Enclosing the natural occupation numbers of triplet difluorocarbene

Difluorocarbene, CF₂, lies in the yz plane, with z pointing from C along the bisector of its two equal bonds. It has C–F = 1.31 Å and ∠FCF = 120°. Ĥ is the Coulomb Hamiltonian of 14 electrons (10 more are frozen) in 10 orbitals: 4a₁² 3b₂² 1b₁² 5a₁² 1a₂² 4b₂² 6a₁¹ 2b₁¹ of Hartree–Fock (ROHF) in cc-pVDZ, and the 2 virtual combinations closest to the STO-3G space. Its rounded integrals define a finite-basis problem, not the continuum one. Energies are in mEh, with totals counted from E(ROHF) = −236.618 Eh. The spin-averaged Fock levels are 4a₁ −912 (77% on F), 3b₂ −796 (82% on F), 1b₁ −753 (88% on F), 5a₁ −747 (91% on F), 1a₂ −695 (100% on F), 4b₂ −672 (100% on F), 6a₁ −248 (86% on C), 2b₁ −82 (88% on C), 7a₁ 512 (64% on C) and 5b₂ 611 (68% on C). Percentages are uncertified weights of orbitals on sets of like atoms and, below, of vectors in excitations i → a of the ROHF determinant (only the largest are listed).

ψ is the lowest of 1748 ³B₁ states (in C₂v), and n₁ ≥ … ≥ n₁₀ are the eigenvalues of its spin-summed one-electron density matrix. Given sharp floors L under its energy and β under the next level, bound them from the energies E and occupations of trial states φ: configuration interaction truncated by excitation rank. Bounds are rounded outwards. Widths are taken from the printed bounds; other table entries, intermediate steps and diagnostics use unrounded values.

As an exception, sums of occupations come from their rounded bounds. The margin (±) from Weyl's inequality is rounded up.

The second ³B₁ level (80% 5a₁ → 6a₁), rounded down, is β = 340. A verified Cholesky factorization of Ĥ − β plus a rank-one term proves that only ψ lies below it (this step needs the whole matrix, and is not timed below). A converged Temple bound gives L ≈ −46.674. By Eckart, the angle between φ and ψ has sin²θ ≤ (E − L)/(β − L). Half of any orbital's occupation is a probability, sin²α, and no measurement separates two states by more than their angle, so α moves by at most θ. By min–max this holds for each n_k.

CISD lies 2.1987 above L, so θ ≤ arcsin √(2.1987/386.674) ≈ 0.07548. Its n₉ = 0.0208 has α = 0.1022, so ψ's lies between 2 sin²(0.1022 − θ) and 2 sin²(0.1022 + θ), in [0.001, 0.063]. Its n₆ = 1.9833 has α = 1.4792, so ψ's lies between 2 sin²(1.4792 − θ) and 2 sin²(1.4792 + θ), in [1.944, 2]. Weyl's inequality with the trace distance gives only n₉ = 0.0208 ± 0.151, which does not even prove it positive. The last column divides by the uncertified true n₉ = 0.0236.
φ | dimension | ms to find φ | E − L | θ ≤ | true θ (uncertified) | n₆ of φ | of ψ | n₉ of φ | of ψ | width/n₉
ROHF | 1 | <0.1 | 46.7 | 0.355 | 0.17 | 2 | [1.758, 2] | 0 | [0, 0.242] | 10
CIS | 17 | 0.2 | 43.9 | 0.344 | 0.16 | 1.9983 | [1.735, 2] | 0.0026 | [0, 0.275] | 12
CISD | 160 | 1 | 2.20 | 0.0755 | 0.029 | 1.9833 | [1.944, 2] | 0.0208 | [0.001, 0.063] | 2.6
CISDT | 656 | 29 | 0.335 | 0.0295 | 0.0097 | 1.9815 | [1.968, 1.992] | 0.0232 | [0.012, 0.038] | 1.1
CISDTQ | 1351 | 220 | 0.0172 | 0.00667 | 0.0018 | 1.9811 | [1.9784, 1.9836] | 0.0235 | [0.0207, 0.0266] | 0.25
CISDTQ5 | 1700 | 460 | 3.84×10⁻⁵ | 0.000316 | 7.9×10⁻⁵ | 1.9811 | [1.98096, 1.98121] | 0.0236 | [0.02343, 0.02371] | 0.012

With CISDTQ5's θ ≤ 0.000316:
occupation | φ's natural orbital | in φ | α | in ψ
n₁ | 100% 1a₂ | 1.99650 | 1.52895 | [1.99644, 1.99656]
n₂ | 100% 1b₁ | 1.99596 | 1.52583 | [1.99590, 1.99602]
n₃ | 90% 4b₂ | 1.99514 | 1.52150 | [1.99508, 1.99521]
n₄ | 99% 5a₁ | 1.99462 | 1.51892 | [1.99455, 1.99469]
n₅ | 99% 4a₁ | 1.98685 | 1.48961 | [1.98674, 1.98695]
n₆ | 90% 3b₂ | 1.98108 | 1.47339 | [1.98096, 1.98121]
n₇ | 100% 2b₁ | 1.00627 | 0.78853 | [1.0056, 1.0070]
n₈ | 100% 6a₁ | 1.00365 | 0.78722 | [1.0030, 1.0043]
n₉ | 100% 7a₁ | 0.02357 | 0.10878 | [0.02343, 0.02371]
n₁₀ | 100% 5b₂ | 0.01635 | 0.09053 | [0.01623, 0.01647]

The weak occupations, from n₉ on, add up to [0.03966, 0.04018], while 14 less the others gives [0.0380, 0.0418]. Between 0.02 and 1.98, a common rule for choosing active orbitals, lie n₇ to n₉, and provably no others. Lowering L by 0.1 would widen n₉ to [0.017, 0.032], by 1 to [0.006, 0.051] and by 10 to [0, 0.141].

Varying ∠FCF, with new orbitals, CISDTQ5 gives:
∠FCF | E − L | β − L | θ ≤ | n₆ of φ | of ψ | n₉ of φ | of ψ
90° | 4.50×10⁻⁵ | 344 | 0.000362 | 1.9779 (3b₂) | [1.97774, 1.97805] | 0.0207 (5b₂) | [0.02053, 0.02083]
120° | 3.84×10⁻⁵ | 387 | 0.000316 | 1.9811 (3b₂) | [1.98096, 1.98121] | 0.0236 (7a₁) | [0.02343, 0.02371]
140° | 3.93×10⁻⁵ | 355 | 0.000333 | 1.9804 (3b₂) | [1.98026, 1.98053] | 0.0296 (7a₁) | [0.02941, 0.02974]
160° | 4.63×10⁻⁵ | 203 | 0.000479 | 1.9782 (3b₂) | [1.97797, 1.97838] | 0.0381 (7a₁) | [0.03782, 0.03836]

So n₉ rises at each step from 90° to 160°.